NH₃⁹⁺ as an irregular cluster: a lower bound from the local energy of a combination of Slater functions

An electron moves around these fixed nuclei, with positions (x, y, z) in bohr:
  1: charge 7 at (0, 0, 0)
  2: charge 1 at (−0.15, 0, 0.05)
  3: charge 1 at (−0.09, −0.14, 0.02)
  4: charge 1 at (0.11, −0.06, 0.05)
E is the ground-state energy. In atomic units, without the constant repulsion between the nuclei, H = −∇²/2 + V, where V is the sum over the nuclei of −(charge)/(distance from the nucleus). Write Δ for ∇².
A variational calculation with many Gaussians gives E ≈ −40.217 (computed). The task is to prove a lower bound without a basis set.

Terms that are alike share a coefficient, and are written as sums:
  Σ is over all the nuclei
  Σ_A is over nucleus 1
  Σ_C is over nucleus 3
  Σ_D is over nucleus 4
  Σ_K is over the pair (1, 2), 0.16 apart
  Σ_L is over the pair (1, 3), 0.17 apart
  Σ_M is over the pair (1, 4), 0.13 apart
  Σ_N is over the pair (2, 3), 0.16 apart
  Σ_O is over the pair (3, 4), 0.22 apart
  Σ_U is over the triple (1, 3, 4)
Inside a sum, a, b and d are the electron's distances from the first, second and third nucleus. So |∇a| = 1 and Δa = 2/a, and c = ∇a·∇b is the cosine of the angle between the directions to the two nuclei. Also r² = x² + y² + z².

For a positive function P, which may have cusps but no kink across a surface, the local energy of φ = P is
  W = Hφ/φ = V − ΔP/(2P).
For any state ψ, integration by parts gives ⟨ψ|H − W|ψ⟩ = ∫|∇ψ − ψ∇φ/φ|²/2 ≥ 0, so E ≥ inf W (Barta's inequality). If P is a linear combination of fixed functions, W ≥ a given bound is one linear constraint on the coefficients for each point, so the best bound comes from linear programs, and needs no integrals. Only a few constraints are active. Adding a multiple of f to P changes W at the rate ((V − W)f − Δf/2)/P. The sum of these rates, weighted by the active constraints' Lagrange multipliers, is the rate at which the best bound starts to change, so it gives the coefficient's sign. The exception is an f that outgrows P far away, as a negative coefficient would then make P negative. Limits are for ε → 0⁺. Where W diverges, the constraint is that its leading coefficient is not negative, and the rates are those of that coefficient. The rates use the printed coefficients. Multipliers and optimized values are only computed. The multipliers add up to 1, apart from those where W diverges, and negligible ones are left out. “Proved” means that P > 0 and W ≥ the bound were verified for all configurations by interval arithmetic on boxes, with 1/r as a coordinate far away, and with each pole bounded through its coefficient. Proved bounds are rounded down, and the gaps and their percentages come from the bounds and E as printed.

Far away, W tends to −k²/2 if P falls off as exp(−kr), so the bound can only approach E if k ≤ √(−2E) ≈ 8.97. Start with equal orbitals on all the nuclei, P = Σ(exp(−8.5a)). At a nucleus, W has a pole with coefficient 8.5/P minus the charge. For one nucleus of each kind:
  nucleus 1: P ≈ 1.819, coefficient −2.327
  nucleus 2: P ≈ 1.632, coefficient 4.208
  nucleus 3: P ≈ 1.665, coefficient 4.105
  nucleus 4: P ≈ 1.579, coefficient 4.383
A negative pole leaves W unbounded below, so this gives no bound.

Each new term comes from a scan of simple ones, with exponents and constants sized from the variational calculation. Every candidate in turn is added, with all the coefficients roughly optimized, and is set aside if that fails or makes them very large. One of the rest is picked by how close its bound comes to the computed E, with a penalty for a long formula. The other candidates shown are sampled afterwards, favouring those that gain, but leaving out any that beat it or nearly tie. Pairs of the candidates shown are tried too, though some may be skipped. A pair is kept only if it looks clearly better than those tried that include the term picked and have no tiny coefficient. The search also tries dropping a term that it added earlier. These tries are reported only when they are adopted.

Round 1. About 190 candidates are tried for a term βf, including these:
  f = Σ_M(exp(−8.5a)/(0.5 + b)), Δf = Σ_M((−17/(a(0.5 + b)) + 72.25/(0.5 + b) − 2/(b(0.5 + b)²) + 17c/(0.5 + b)² + 2/(0.5 + b)³) exp(−8.5a)).
  f = x² exp(−8.5√(0.1 + r²))/(0.1 + r²), Δf = (2/(0.1 + r²) − 59.5x²/((0.1 + r²)√(0.1 + r²)) − 14x²/(0.1 + r²)² + 72.25r²x²/(0.1 + r²)² + 42.5r²x²/((0.1 + r²)²√(0.1 + r²)) + 8r²x²/(0.1 + r²)³) exp(−8.5√(0.1 + r²)).
  f = Σ_L(exp(−8.5a)/(0.5 + b)), Δf = Σ_L((−17/(a(0.5 + b)) + 72.25/(0.5 + b) − 2/(b(0.5 + b)²) + 17c/(0.5 + b)² + 2/(0.5 + b)³) exp(−8.5a)).
  f = Σ_L((a − b)² exp(−4.25a − 4.25b)), Δf = Σ_L((4(a − b)/a − 8.5(a − b)²/a − 4(a − b)/b − 8.5(a − b)²/b + 4(1 − c) + 36.125(1 + c)(a − b)²) exp(−4.25a − 4.25b)).
  f = x² exp(−8.5√(0.03 + r²))/(0.03 + r²), Δf = (2/(0.03 + r²) − 59.5x²/((0.03 + r²)√(0.03 + r²)) − 14x²/(0.03 + r²)² + 72.25r²x²/(0.03 + r²)² + 42.5r²x²/((0.03 + r²)²√(0.03 + r²)) + 8r²x²/(0.03 + r²)³) exp(−8.5√(0.03 + r²)).
With all the coefficients optimized again:
  f | best β | bound
  Σ_M(exp(−8.5a)/(0.5 + b)) | 5.8 | −52
  x² exp(−8.5√(0.1 + r²))/(0.1 + r²) | no bound
  Σ_L(exp(−8.5a)/(0.5 + b)) | 8.0 | −47
  Σ_L((a − b)² exp(−4.25a − 4.25b)) | 33 | −113
  x² exp(−8.5√(0.03 + r²))/(0.03 + r²) | no bound
Keep Σ_L(exp(−8.5a)/(0.5 + b)), so that P = Σ(exp(−8.5a)) + β Σ_L(exp(−8.5a)/(0.5 + b)).
With β = 8, E ≥ −47.2 is proved, which leaves a gap of 7.0 to the computed E.
At the optimum, the active constraint is:
  (1) (0.09, 0.07, 0.07), 0.13 from nuclei 1 and 4: multiplier 1

Round 2. About 190 candidates are tried for a term γf, including these:
  f = Σ_L(exp(−4.25a − 8.5b)), Δf = Σ_L((−8.5/a − 17/b + 18.0625(5 + 4c)) exp(−4.25a − 8.5b)).
  f = Σ_L(exp(−8.5a)/(0.2 + b)), Δf = Σ_L((−17/(a(0.2 + b)) + 72.25/(0.2 + b) − 2/(b(0.2 + b)²) + 17c/(0.2 + b)² + 2/(0.2 + b)³) exp(−8.5a)).
  f = Σ_N(exp(−8.5a − 4.25b)), Δf = Σ_N((−17/a − 8.5/b + 18.0625(5 + 4c)) exp(−8.5a − 4.25b)).
  f = Σ_N(exp(−7.5a − 7.5b)), Δf = Σ_N((−15/a − 15/b + 112.5(1 + c)) exp(−7.5a − 7.5b)).
  f = Σ_O(exp(−8.5b)/(0.5 + a)), Δf = Σ_O((−17/(b(0.5 + a)) + 72.25/(0.5 + a) − 2/(a(0.5 + a)²) + 17c/(0.5 + a)² + 2/(0.5 + a)³) exp(−8.5b)).
With all the coefficients optimized again:
  f | rate at (1) | best γ | bound
  Σ_L(exp(−4.25a − 8.5b)) | −0.46 | −2.6 | −45.8
  Σ_L(exp(−8.5a)/(0.2 + b)) | −0.96 | −2.3 | −44.7
  Σ_N(exp(−8.5a − 4.25b)) | −0.40 | −0.70 | −46.8
  Σ_N(exp(−7.5a − 7.5b)) | −0.30 | −0.93 | −46.8
  Σ_O(exp(−8.5b)/(0.5 + a)) | 0.32 | no gain (meaning under about 1% of what is left to gain)
Keep Σ_L(exp(−8.5a)/(0.2 + b)), so that P = Σ(exp(−8.5a)) + β Σ_L(exp(−8.5a)/(0.5 + b)) + γ Σ_L(exp(−8.5a)/(0.2 + b)).
With γ = −2.3 and β = 10.4, E ≥ −44.8 is proved, which leaves a gap of 4.6.
At the optimum, the active constraints are:
  (1) (0.04, 0.1, 0.13), 0.17 from nucleus 1: multiplier 0.96
  (2) (−0.07, −0.11, 0.02), 0.036 from nucleus 3: multiplier 0.04

Round 3. So far k = 8.5. Try other values in P = Σ(exp(−ka)) + β Σ_L(exp(−ka)/(0.5 + b)) + γ Σ_L(exp(−ka)/(0.2 + b)), optimizing the coefficients for each:
  k = 6.4: no bound
  k = 7.1: no bound
  k = 7.8: −46.6
  k = 8.4: −44.5
  k = 8.5: −44.7
  k = 8.9: −46.2
Keep k = 8.4, so that P = Σ(exp(−8.4a)) + β Σ_L(exp(−8.4a)/(0.5 + b)) + γ Σ_L(exp(−8.4a)/(0.2 + b)).
With γ = −2.4 and β = 11.1, E ≥ −44.6 is proved, which leaves a gap of 4.4.
At the optimum, the active constraints are:
  (1) (0.06, 0.08, 0.11), 0.15 from nucleus 1: multiplier 0.96
  (2) (−0.07, −0.11, 0.02), 0.036 from nucleus 3: multiplier 0.04

Round 4. About 190 candidates are tried for a term δf, including these:
  f = Σ_A(exp(−30a)), Δf = Σ_A((900 − 60/a) exp(−30a)).
  f = Σ_L((b − a) exp(−8.4b)), Δf = Σ_L((−2/a + 2/b − 16.8(b − a)/b + 16.8(c − 1) + 70.56(b − a)) exp(−8.4b)).
  f = y exp(−15√(0.03 + r²)), Δf = (225r²y/(0.03 + r²) + 15r²y/((0.03 + r²)√(0.03 + r²)) − 75y/√(0.03 + r²)) exp(−15√(0.03 + r²)).
  f = Σ_D(exp(−15a)), Δf = Σ_D((225 − 30/a) exp(−15a)).
  f = Σ_A(exp(−15a)), Δf = Σ_A((225 − 30/a) exp(−15a)).
With all the coefficients optimized again:
  f | rates at (1), (2) | weighted sum | best δ | bound
  Σ_A(exp(−30a)) | −0.89, −1.0 | −0.89 | −0.39 | −44.2
  Σ_L((b − a) exp(−8.4b)) | 0.036, −2.6 | −0.069 | no gain
  y exp(−15√(0.03 + r²)) | 0.065, −0.058 | 0.060 | 12 | −44.2
  Σ_D(exp(−15a)) | −0.94, −0.95 | −0.94 | −0.11 | −44.4
  Σ_A(exp(−15a)) | −0.89, −1.3 | −0.91 | −0.80 | −44.0
Keep Σ_A(exp(−15a)), so that P = Σ(exp(−8.4a)) + β Σ_L(exp(−8.4a)/(0.5 + b)) + γ Σ_L(exp(−8.4a)/(0.2 + b)) + δ Σ_A(exp(−15a)).
With δ = −0.8, γ = −2.5 and β = 12, E ≥ −44.2 is proved, which leaves a gap of 4.0.

Round 5. About 190 candidates are tried for a term ηf, including these:
  f = Σ_K(exp(−8.4a)/(0.2 + b)), Δf = Σ_K((−16.8/(a(0.2 + b)) + 70.56/(0.2 + b) − 2/(b(0.2 + b)²) + 16.8c/(0.2 + b)² + 2/(0.2 + b)³) exp(−8.4a)).
  f = z² exp(−8.4√(0.03 + r²))/(0.03 + r²), Δf = (2/(0.03 + r²) − 58.8z²/((0.03 + r²)√(0.03 + r²)) − 14z²/(0.03 + r²)² + 70.56r²z²/(0.03 + r²)² + 42r²z²/((0.03 + r²)²√(0.03 + r²)) + 8r²z²/(0.03 + r²)³) exp(−8.4√(0.03 + r²)).
  f = Σ_N(a² exp(−8.4b)), Δf = Σ_N((6 − 16.8a²/b + 70.56a² − 33.6ac) exp(−8.4b)). It outgrows P far away, so η ≥ 0.
  f = Σ_N(b² exp(−8.4a)), Δf = Σ_N((6 − 16.8b²/a + 70.56b² − 33.6bc) exp(−8.4a)). It outgrows P far away, so η ≥ 0.
  f = Σ_M((b − a) exp(−8.4b)), Δf = Σ_M((−2/a + 2/b − 16.8(b − a)/b + 16.8(c − 1) + 70.56(b − a)) exp(−8.4b)).
  f = Σ_D(a exp(−15a)), Δf = Σ_D((2/a − 60 + 225a) exp(−15a)).
  f = Σ_U(exp(−2.8a − 2.8b − 2.8d)).
With all the coefficients optimized again:
  f | best η | bound
  Σ_K(exp(−8.4a)/(0.2 + b)) | −0.094 | −43.8
  z² exp(−8.4√(0.03 + r²))/(0.03 + r²) | −0.41 | −43.9
  Σ_N(a² exp(−8.4b)) | no gain
  Σ_N(b² exp(−8.4a)) | no gain
  Σ_M((b − a) exp(−8.4b)) | 1.8 | −42.9
  Σ_D(a exp(−15a)) | 3.6 | −43.5
  Σ_U(exp(−2.8a − 2.8b − 2.8d)) | 1.9 | −43.6
Keep Σ_M((b − a) exp(−8.4b)), so that P = Σ(exp(−8.4a)) + β Σ_L(exp(−8.4a)/(0.5 + b)) + γ Σ_L(exp(−8.4a)/(0.2 + b)) + δ Σ_A(exp(−15a)) + η Σ_M((b − a) exp(−8.4b)).
With η = 1.8, δ = −1.3, γ = −2.5 and β = 11.7, E ≥ −43 is proved, which leaves a gap of 2.8.
At the optimum, the active constraints are:
  (1) (0.01, 0.12, 0.15), 0.19 from nucleus 1: multiplier 0.97
  (2) (−0.08, −0.12, 0.02), 0.022 from nucleus 3: multiplier 0.03
  (3) (ε, 0, 0), on nucleus 1: the coefficient of 1/ε in W, multiplier 1.4
  (4) (0.11 + ε, −0.06, 0.05), on nucleus 4: the coefficient of 1/ε in W, multiplier 0.31

Round 6. About 190 candidates are tried for a term ζf, including these:
  f = Σ_C(a exp(−15a)), Δf = Σ_C((2/a − 60 + 225a) exp(−15a)).
  f = Σ_L(exp(−15a − 15b)), Δf = Σ_L((−30/a − 30/b + 450 + 450c) exp(−15a − 15b)).
  f = Σ_K((b² − a²) exp(−15b)), Δf = Σ_K((30a²/b − 90b − 225a² + 60ac + 225b²) exp(−15b)).
With all the coefficients optimized again:
  f | rates at (1), (2), (3), (4) | weighted sum | best ζ | bound
  Σ_C(a exp(−15a)) | −0.039, −2.8, −0.0084, −0.0019 | −0.13 | −9.0 | −42.49
  Σ_L(exp(−15a − 15b)) | −0.069, 12, 0.057, −0.0011 | 0.37 | 1.2 | −42.58
  Σ_K((b² − a²) exp(−15b)) | 0.027, 0.065, −0.0014, −0.00022 | 0.026 | 8.9 | −42.71
Keep Σ_C(a exp(−15a)), so that P = Σ(exp(−8.4a)) + β Σ_L(exp(−8.4a)/(0.5 + b)) + γ Σ_L(exp(−8.4a)/(0.2 + b)) + δ Σ_A(exp(−15a)) + η Σ_M((b − a) exp(−8.4b)) + ζ Σ_C(a exp(−15a)).
With ζ = −9, η = 1.8, δ = −1.5, γ = −2.5 and β = 12, E ≥ −42.6 is proved, which leaves a gap of 2.4.
At the optimum, the active constraints are:
  (1) (0.02, 0.14, 0.15), 0.21 from nucleus 1: multiplier 0.884
  (2) (−0.07, −0.08, 0.03), 0.064 from nucleus 3: multiplier 0.06
  (3) (−0.09, −0.21, 0.13), 0.13 from nucleus 3: multiplier 0.05
  (4) (0.097, −0.059, 0.048), 0.013 from nucleus 4: multiplier 0.006
  (5) (ε, 0, 0), on nucleus 1: the coefficient of 1/ε in W, multiplier 1.3

Round 7. About 190 candidates are tried for a term κf, including these:
  f = Σ_N((a − b)² exp(−4.2a − 4.2b)), Δf = Σ_N((4(a − b)/a − 8.4(a − b)²/a − 4(a − b)/b − 8.4(a − b)²/b + 4(1 − c) + 35.28(1 + c)(a − b)²) exp(−4.2a − 4.2b)).
  f = Σ_M((a − b)² exp(−4.2a − 4.2b)), Δf = Σ_M((4(a − b)/a − 8.4(a − b)²/a − 4(a − b)/b − 8.4(a − b)²/b + 4(1 − c) + 35.28(1 + c)(a − b)²) exp(−4.2a − 4.2b)).
  f = Σ_C(a exp(−30a)), Δf = Σ_C((2/a − 120 + 900a) exp(−30a)).
  f = Σ_M(b² exp(−8.4a)), Δf = Σ_M((6 − 16.8b²/a + 70.56b² − 33.6bc) exp(−8.4a)). It outgrows P far away, so κ ≥ 0.
  f = x² exp(−8.4√(0.1 + r²))/(0.1 + r²), Δf = (2/(0.1 + r²) − 58.8x²/((0.1 + r²)√(0.1 + r²)) − 14x²/(0.1 + r²)² + 70.56r²x²/(0.1 + r²)² + 42r²x²/((0.1 + r²)²√(0.1 + r²)) + 8r²x²/(0.1 + r²)³) exp(−8.4√(0.1 + r²)).
  f = Σ_L((a² − b²) exp(−30a)), Δf = Σ_L((−180a + 60b²/a + 900a² − 900b² + 120bc) exp(−30a)).
With all the coefficients optimized again:
  f | rates at (1), (2), (3), (4), (5) | weighted sum | best κ | bound
  Σ_N((a − b)² exp(−4.2a − 4.2b)) | −0.0030, −0.17, 0.054, −0.016, −0.000014 | −0.010 | no gain
  Σ_M((a − b)² exp(−4.2a − 4.2b)) | −0.021, −0.012, −0.016, 1.6, 0.011 | 0.0038 | no gain
  Σ_C(a exp(−30a)) | −0.0023, 0.31, −0.072, −0.025, −0.00067 | 0.012 | 7.5 | −42.39
  Σ_M(b² exp(−8.4a)) | 0.042, −0.087, 0.038, −0.23, 0.0022 | 0.035 | no gain
  x² exp(−8.4√(0.1 + r²))/(0.1 + r²) | −0.13, −0.054, −0.048, −0.073, 0 | −0.12 | −0.91 | −42.38
  Σ_L((a² − b²) exp(−30a)) | 0.014, 0.050, −0.0018, 0.043, −0.056 | −0.057 | −8.0 | −42.07
Keep Σ_L((a² − b²) exp(−30a)), so that P = Σ(exp(−8.4a)) + β Σ_L(exp(−8.4a)/(0.5 + b)) + γ Σ_L(exp(−8.4a)/(0.2 + b)) + δ Σ_A(exp(−15a)) + η Σ_M((b − a) exp(−8.4b)) + ζ Σ_C(a exp(−15a)) + κ Σ_L((a² − b²) exp(−30a)).
With κ = −8, ζ = −8.9, η = 1.9, δ = −2, γ = −2.4 and β = 11.5, E ≥ −42.11 is proved, which leaves a gap of 1.9.

In all, P = Σ(exp(−8.4a)) + 11.5 Σ_L(exp(−8.4a)/(0.5 + b)) − 2.4 Σ_L(exp(−8.4a)/(0.2 + b)) − 2 Σ_A(exp(−15a)) + 1.9 Σ_M((b − a) exp(−8.4b)) − 8.9 Σ_C(a exp(−15a)) − 8 Σ_L((a² − b²) exp(−30a))
gives E ≥ −42.11. The gap is 4.7% of the binding energy, −E.